Spin conditions in density-matrix bounds: BAs at 2.7 Å, (6e, 7o)

The bond is stretched from 1.85 to 2.7 Å. H is the Coulomb Hamiltonian of 6 electrons in the 7 natural orbitals of a CASSCF/cc-pVDZ solution, averaged equally over ³A₂ and ¹A₁, with 16 inner orbitals (9 a₁, 1 a₂, 3 b₁, 3 b₂) kept full. This finite model is defined by its integrals in double precision, and its lower bounds say nothing about the continuum.

Orbitals (C2v labels; main atomic weights):
1 (a₁): σ; B 2s 53%, As 4p 37%
2 (a₁): mixed σ; B 2s 43%, B 2p 33%
3 (b₁), 4 (b₂): As 4pπ
5 (a₁): σ*; B 2p 56%, As 4p 38%
6 (b₁), 7 (b₂): B 2pπ

The determinant Φ with occupations |2211000⟩ and unpaired spins up lies at −2258.6826 hartree. E is H's lowest triplet eigenvalue, in millihartree (mEh) from there, and −E will be called the correlation energy. How much does each way of imposing the spin tighten the lower bound, and can the bounds order the triplet and the singlet of this H?

Energy bounds are rounded outwards (lower ones down, upper ones up). The gaps and percentages that follow come from the printed numbers.

⟨H⟩ is linear in the one- and two-electron density matrices (the moments), so its minimum under conditions that every state obeys is a lower bound, here certified in interval arithmetic. The minimizing moments are called the optimum. With annihilators a, occupations n = a†a and their total N, ⟨B†B⟩ ≥ 0 for any linear combination B of monomials aa (D), a†a† (Q) or a†a (G). For aaa (T1) or a†aa (T2), the three-electron terms cancel in ⟨B†B + BB†⟩ ≥ 0. T2′ is ⟨B†B + CC†⟩ ≥ 0, where C is of type a†aa and B adds single annihilators to it.

Full CI (148 ³A₂ functions) gives a state Ψ with the leading weights |2211000⟩ 0.854, |2011200⟩ 0.021, |2111100⟩ 0.017, |1111200⟩ 0.014, |2011020⟩ 0.014, |2011002⟩ 0.014 and occupations 1.905, 1.831, 0.996, 0.996, 0.138, 0.067, 0.067. Ψ proves E ≤ −74.642 and is numerically exact, so a lower bound's gap to that is its own slack. The lowest singlet (¹A₁, led by |2220000⟩ 0.437, |2202000⟩ 0.437) is at most −30.225, the lowest quintet (⁵B₂, led by |2111010⟩ 0.812, |1111110⟩ 0.073) is at most −12.8 and the lowest septet (⁷A₁, led by |1111011⟩ 0.865, |1011111⟩ 0.111) is at most 134.8.

With only ⟨X(N − 6)⟩ = 0, for X = 1 or a†a, every spin is admitted. ⟨X(S_z − 1)⟩ = 0 admits every S ≥ 1. ⟨S²⟩ = 2 on spin-averaged moments admits mixtures, such as 2/3 singlet and 1/3 quintet (2/3×0 + 1/3×6 = 2). Those trial states give 2/3×(−30.225) + 1/3×(−12.8) ≈ −24.4, which is above E, so this mixture does no harm. One can also fix ⟨S²⟩ together with any S_z of the triplet. In the top component, S_z = 1, which is Ψ's and has 4 ↑ and 2 ↓ electrons, ⟨S₋S₊⟩ = 2 − 1×2 = 0, so ⟨XS₊⟩ = 0 as well.

Lower bounds on E, with gaps over the correlation energy (– was not run):
imposed | moments | DQG | DQG+T1 | DQG+T1+T2′ | seconds | ⟨S²⟩ at DQG
no spin | 209 | −97.7 (31%) | −90.37 (21%) | −76.336 (2.3%) | 0.08/0.1/0.7 | 1.65
S², averaged | 209 | −97.4 (30%) | −89.47 (20%) | −76.334 (2.3%) | 0.07/0.1/0.7 | 2.00
S_z = 1 alone | 503 | −87.87 (18%) | −81.70 (9.5%) | – | 0.2/0.5 | 2.23
S², S_z = 0 | 503 | −97.2 (30%) | −88.32 (18%) | – | 0.2/0.3 | 2.00
S², S_z = 1, S₊ | 503 | −87.12 (17%) | −81.43 (9.1%) | −74.932 (0.39%) | 0.2/0.4/2.8 | 2.00

The top component closes 45% of the averaged DQG gap.

With S_z = 1 alone, the DQG optimum breaks ⟨XS₊⟩ = 0 for X = a†₂↓a₂↑.
term of XS₊ | Ψ | that optimum
a†₁↑a†₂↓a₂↑a₁↓ | −0.019 | −0.010
n₂↓ − n₂↑n₂↓ | 0.024 | 0.038
a†₂↓a†₃↑a₃↓a₂↑ | −0.004 | 0.007
a†₂↓a†₄↑a₄↓a₂↑ | −0.004 | 0.007
a†₂↓a†₅↑a₅↓a₂↑ | 0.002 | 0.001
a†₂↓a†₆↑a₆↓a₂↑ | 0.000 | 0.012
a†₂↓a†₇↑a₇↓a₂↑ | 0.000 | 0.012
sum | −0.001 (0 before rounding) | 0.067

Even in the top component, the DQG optimum violates T1, for example on orbitals 1 [σ], 2 [mixed σ] and 6, 7 [B 2pπ]. Take B₁ = a₇↑a₆↑a₂↓ and B₂ = a₇↑a₆↑a₁↓ (braces are anticommutators).
rounded mean of | Ψ | DQG
{B₁†, B₁} = n₂↓n₆↑n₇↑ + (1−n₂↓)(1−n₆↑)(1−n₇↑) = 1 − n₂↓ − n₆↑ − n₇↑ + n₂↓n₆↑ + n₂↓n₇↑ + n₆↑n₇↑ | 0.042 | 0.082
{B₂†, B₂} = n₁↓n₆↑n₇↑ + (1−n₁↓)(1−n₆↑)(1−n₇↑) | 0.027 | 0.016
{B₁†, B₂} = [n₆↑n₇↑ − (1−n₆↑)(1−n₇↑)]a†₂↓a₁↓ = −(1 − n₆↑ − n₇↑)a†₂↓a₁↓ | −0.031 | −0.047
In the last column the cross term's size exceeds the Cauchy–Schwarz limit √(0.082×0.016) = 0.036. For B = B₁ + 2B₂, ⟨B†B + BB†⟩ = 0.082 + 4×0.016 − 4×0.047 = −0.042, against 0.026 in Ψ. Alone, this 2×2 block gives E ≥ −87.06, closing 0.5% of the gap.

There too, the DQG optimum violates T2, for example on orbitals 1 [σ] and 2 [mixed σ]. Take B₁ = a†₂↓a₂↑a₁↑ and B₂ = a†₁↓a₂↑a₁↑.
rounded mean of | Ψ | DQG
{B₁†, B₁} = n₁↑n₂↑(1−n₂↓) + (1−n₁↑)(1−n₂↑)n₂↓ = n₂↓ + n₁↑n₂↑ − n₁↑n₂↓ − n₂↑n₂↓ | 0.018 | 0.086
{B₂†, B₂} = n₁↑(1−n₁↓)n₂↑ + (1−n₁↑)n₁↓(1−n₂↑) | 0.009 | 0.006
{B₁†, B₂} = −[n₁↑n₂↑ − (1−n₁↑)(1−n₂↑)]a†₁↓a₂↓ = (1 − n₁↑ − n₂↑)a†₁↓a₂↓ | −0.013 | −0.032
For B = B₁ + 2B₂, the last column gives ⟨B†B + BB†⟩ = 0.086 + 4×0.006 − 4×0.032 = −0.018, against 0.002 in Ψ. Alone, this 2×2 block gives E ≥ −87.08, closing 0.3% of the gap.

With averaged moments, the DQG optimum violates T1, for example on orbitals 3 [As 4pπ] and 6 [B 2pπ]. For B = a₆↑a₃↓a₃↑, {B†, B} = n₃↑n₃↓n₆↑ + (1−n₃↑)(1−n₃↓)(1−n₆↑) = 1 − n₃↑ − n₃↓ − n₆↑ + n₃↑n₃↓ + n₃↑n₆↑ + n₃↓n₆↑ has the mean 0.004 in the averaged Ψ, but −0.023 in that optimum.

The singlet is bounded with averaged moments and ⟨S²⟩ = 0. With the top component's bounds and the two trial energies, that encloses its height above the triplet.
conditions | singlet ≥ | at least | at most
DQG | −62.6 | −62.6 − (−74.642) = 12.042 | −30.225 − (−87.12) = 56.895
DQG+T1 | −52.8 | −52.8 − (−74.642) = 21.842 | −30.225 − (−81.43) = 51.205
DQG+T1+T2′ | −34.36 | −34.36 − (−74.642) = 40.282 | −30.225 − (−74.932) = 44.707
DQG proves that the triplet is the lower of the two in these orbitals, and the last rung pins the splitting to a width of 4.425, or 10% of the trial energies' difference.